H in a harmonic well: finding a lower bound with a short, complete proof

An electron moves at distance r from a charge 1 fixed at the origin, and at distance ρ from the z axis. A harmonic trap centred on the origin has frequency 2 along z and 0 across. E is the ground-state energy. In atomic units
  H = −∇²/2 + V, with V = 2z² − 1/r.
A large variational calculation gives a computed E, which guides the searches but is not used in the proofs. The task is to prove a lower bound without a basis set, and to find an upper bound.

The configurations are 0 ≤ ρ ≤ r, and V = −1/r + 2r² − 2ρ². The lowest state is unique and has no nodes, so it is a function of r and ρ. With Δ = ∇²,
  |∇r|² = 1, |∇ρ|² = 1, ∇r·∇ρ = ρ/r, Δr = 2/r, Δρ = 1/ρ.

The local energy of φ = exp(−S) is
  W = Hφ/φ = V + ΔS/2 − |∇S|²/2.
For any state ψ of this form, integration by parts gives ⟨ψ|H − W|ψ⟩ = ∫|∇ψ − ψ∇φ/φ|²/2 ≥ 0, so E ≥ inf W (Barta's inequality). Here S must be finite inside the region. It may have cusps, but no kink across a surface, which would add a delta function to W. To be checked by hand, the proof must be short, so allow at most 20 terms in the numerator of W minus a constant, as one fraction in r and ρ. Limits are for ε → 0⁺. Proved bounds are rounded outwards, the window comes from the printed bounds, and its percentage is rounded up.

A beam search adds simple terms to S one at a time, within that limit, with constants sized from the variational calculation. At each step it keeps up to three forms of S, judged by their gap to the computed E and the length of the numerator, and in all it tries about 110. The steps below retrace the winning form, and show in hindsight that all but the last fall short of the final bound. Each new term is compared with others that are picked afterwards, from those that do clearly worse, or from the best few of those that are too long for the search.

Start with S = αr, for which
  W = (α − 1)/r − α²/2 + 2r² − 2ρ².
A search over simple configurations finds a few that bound inf W from above.
  At r = ε, ρ = 0 (at the origin, along the axis), εW tends to C₁ = α − 1, which must not be negative.
  At r = 1/ε, ρ = 1/ε (far away, perpendicular to the axis), W tends to W₁ = −α²/2.
So inf W ≤ W₁ + C₁ = −α²/2 + α − 1 = −1/2 − (α − 1)²/2. Whatever the coefficients, that is at most −0.5.

Some candidates for a term βf, with all the coefficients optimized (computed):
  f | terms in the numerator | best β | inf W
  ρ² | 5 | no gain (meaning under about 1% of what is left to gain)
  ρ²/(2 + ρ) | 18 | −0.76 | −0.40
  r²ρ²/(1 + r²) | 22 | no gain
  r² − ρ² | 6 | 0.50 | −0.09
  r²/(1 + r²) | 16 | no gain
Another candidate within the limit, r(r² − ρ²)/(0.5 + r), does better at this step. But the winning form has f = r² − ρ², for which Δf = 2, so that S = αr + β(r² − ρ²) and
  W = (α − 1)/r + β + 2r² − 2(β² + 1)ρ² − (α + 2βr)²/2 + 2βρ²(α + 2βr)/r.
A search over simple configurations finds a few that bound inf W from above.
  At r = 1/ε, ρ = 1/ε (far away, perpendicular to the axis), W tends to W₁ = β − α²/2.
  At r = 0.5, ρ = 0 (along the axis), W is W₂ = −α²/2 − αβ − β²/2 + 2α + β − 3/2.
So inf W ≤ W₁/3 + 2W₂/3 = −α²/2 − 2αβ/3 − β²/3 + 4α/3 + β − 1 = −1/12 − (3α + 2β − 4)²/18 − (2β − 1)²/36. Whatever the coefficients, that is at most −0.08.

Some candidates for a term γf, with all the coefficients optimized (computed):
  f | terms in the numerator | best γ | inf W
  ρ²/(1 + r)² | 22 | 0.40 | 0.042
  r(r² − ρ²)/(2 + r) | 17 | 0.61 | 0.087
  (r² − ρ²)/(2 + r)² | 22 | −1.8 | 0.085
  rρ²/(2 + r) | 17 | no gain
  ρ⁴/r³ | 13 | −0.011 | −0.084
The winning form has f = r(r² − ρ²)/(2 + r), for which Δf = 8r/(2 + r) − 6ρ²/(r(2 + r)) − 8r²/(2 + r)² + 8ρ²/(2 + r)² + 2r³/(2 + r)³ − 2rρ²/(2 + r)³, so that S = αr + β(r² − ρ²) + γr(r² − ρ²)/(2 + r).
A search over simple configurations finds a few that bound inf W from above.
  At r = 1/ε, ρ = 0 (far away, along the axis), ε²W tends to C₁ = −2β² − 4βγ − 2γ² + 2, which must not be negative.
  At r = 0.5, ρ = 0 (along the axis), W is W₁ = −α²/2 − αβ − 7αγ/25 − β²/2 − 7βγ/25 − 49γ²/1250 + 2α + β + 81γ/125 − 3/2.
  At r = 1, ρ = 1 (perpendicular to the axis), W is W₂ = −α²/2 + α + β + γ/3 − 1.
So inf W ≤ 2W₁/5 + 3W₂/5 + C₁/15 = −α²/2 − 2αβ/5 − 14αγ/125 − β²/3 − 142βγ/375 − 1397γ²/9375 + 7α/5 + β + 287γ/625 − 16/15, which is concave. Whatever the coefficients, that is at most 0.106.

Some candidates for a term δf, with all the coefficients optimized (computed):
  f | terms in the numerator | best δ | inf W
  r²/(2 + r) | 17 | 0.18 | 0.121
  ln(2 + r) | 17 | −0.62 | 0.128
  ρ²/(3 + ρ²) | 49 | 0.22 | 0.121
The winning form has f = ln(2 + r), for which Δf = 2/(r(2 + r)) − 1/(2 + r)², so that S = αr + β(r² − ρ²) + γr(r² − ρ²)/(2 + r) + δ ln(2 + r).
The optimum has α ≈ 1.31, β ≈ 0.400, γ ≈ 0.598 and δ ≈ −0.617. To leave room to round the coefficients, aim for E ≥ 0.125. No short proof of that is found, nor of E ≥ 0.12, so settle for E ≥ 0.11.

Round the coefficients to fractions one at a time, optimizing the rest again. Repeat with larger denominators, and keep the shortest proof found. With S = 13r/10 + 2(r² − ρ²)/5 + 23r(r² − ρ²)/(40(2 + r)) − 3 ln(2 + r)/5,
  ∂S/∂r = 13/10 + 4r/5 + 23(r² − ρ²)/(40(2 + r)) − 3/(5(2 + r)) + 23r²/(20(2 + r)) − 23r(r² − ρ²)/(40(2 + r)²) = (80 + 156r + 159r² − 23ρ² + 39r³)/(20(2 + r)²)
  ∂S/∂ρ = −4ρ/5 − 23rρ/(20(2 + r)) = −ρ(32 + 39r)/(20(2 + r))
  ΔS = (320 + 680r + 860r² − 276ρ² + 332r³ − 92rρ² + 39r⁴)/(20r(2 + r)³)
Multiply W − 0.11 by D = 800r(2 + r)⁴, which is positive, one part at a time:
  D(V − 0.11) = −12800 − 27008r − 22016r² + 17088r³ − 25600rρ² + 49696r⁴ − 51200r²ρ² + 38312r⁵ − 38400r³ρ² + 12800r⁶ − 12800r⁴ρ² + 1600r⁷ − 1600r⁵ρ²
  DΔS/2 = 12800 + 33600r + 48000r² − 11040ρ² + 30480r³ − 9200rρ² + 8200r⁴ − 1840r²ρ² + 780r⁵
  D|∇S|²/2 = r(80 + 156r + 159r² − 23ρ² + 39r³)² − 2ρ²(2 + r)(32 + 39r)(80 + 156r + 159r² − 23ρ² + 39r³) + rρ²(2 + r)²(32 + 39r)²
    = 6400r + 24960r² − 10240ρ² + 49776r³ − 37152rρ² + 55848r⁴ − 54008r²ρ² + 2944ρ⁴ + 37449r⁵ − 42362r³ρ² + 5589rρ⁴ + 12402r⁶ − 14196r⁴ρ² + 1794r²ρ⁴ + 1521r⁷ − 1521r⁵ρ²
  N = D(W − 0.11) = 192r + 1024r² − 800ρ² − 2208r³ + 2352rρ² + 2048r⁴ + 968r²ρ² − 2944ρ⁴ + 1643r⁵ + 3962r³ρ² − 5589rρ⁴ + 398r⁶ + 1396r⁴ρ² − 1794r²ρ⁴ + 79r⁷ − 79r⁵ρ²
W is lowest near r = 1.4, ρ = 1.4, so try simple squares, including some that are small there, along with factors that can't be negative in any configuration, and choose among them by linear programming:
  N = 1200(1 − r)²(r² − ρ²) + 88r(1 − r)² + (48r + 776r² + 2944ρ² + 1627r³ + 5589rρ² + 398r⁴ + 1794r²ρ² + 79r⁵)(r² − ρ²) + 104r + 400ρ² + 56r³ + 72r⁴ + 16r⁵
In the final forms, every term is a product of squares and of factors that are nonnegative in the allowed ranges, so W ≥ 0.11 everywhere, and E ≥ 0.11.

For an upper bound, try ψ = P exp(−S), with S = αr and P a polynomial. With the parameters optimized (computed), a constant polynomial gives 0.4343. Add up to three more terms, one at a time, for as long as each closes at least 5% of the gap to the computed E and leaves the working short.
For the first of them, eight candidates are tried. The best, and a few of those that do clearly worse, would give:
  r²: 0.3503
  rρ²: 0.4335
  r³: 0.3887
  ρ²: 0.2841
  r: 0.3472
Keep ρ².
The other seven are tried for the next term, and are listed in the same way:
  r: 0.2252
  rρ²: 0.2475
  ρ⁴: 0.2831
  r³: 0.2346
  r⁴: 0.2425
Keep r.
The other six are tried for the next term, and are listed in the same way:
  rρ²: 0.2020
  ρ⁴: 0.1867
  r²: 0.1920
  r² − ρ²: 0.1920
Keep ρ⁴.

Take S = 16r/5 and P = 1 + 2ρ² + 4r + 3ρ⁴. By the variational principle E ≤ ⟨WP² + |∇P|²/2⟩/⟨P²⟩, where ⟨X⟩ is the mean of X with weight exp(−2S). Here
  W = V + ΔS/2 − |∇S|²/2 = 11/(5r) − 128/25 + 2r² − 2ρ²
  P² = 1 + 8r + 16r² + 4ρ² + 16rρ² + 10ρ⁴ + 24rρ⁴ + 12ρ⁶ + 9ρ⁸
  |∇P|²/2 = 8 + 16ρ²/r + 8ρ² + 48ρ⁴/r + 48ρ⁴ + 72ρ⁶
Averaged over directions, ρ² → 2r²/3, ρ⁴ → 8r⁴/15, ρ⁶ → 16r⁶/35, ρ⁸ → 128r⁸/315 and ρ¹⁰ → 256r¹⁰/693. The radial integral has the weight r², with r from 0 to ∞. Every integrand is then a polynomial times an exponential, and ∫rⁿ exp(−kr) = n!/kⁿ⁺¹.
With the exact means, ⟨P²⟩ ≈ 20.775 and ⟨WP² + |∇P|²/2⟩ ≈ 3.9037, which proves E ≤ 0.1880.

Together, 0.11 ≤ E ≤ 0.1880, a window of 0.078. The continuum starts at 1, so the state is bound, and the window is at most 9.7% of its binding energy.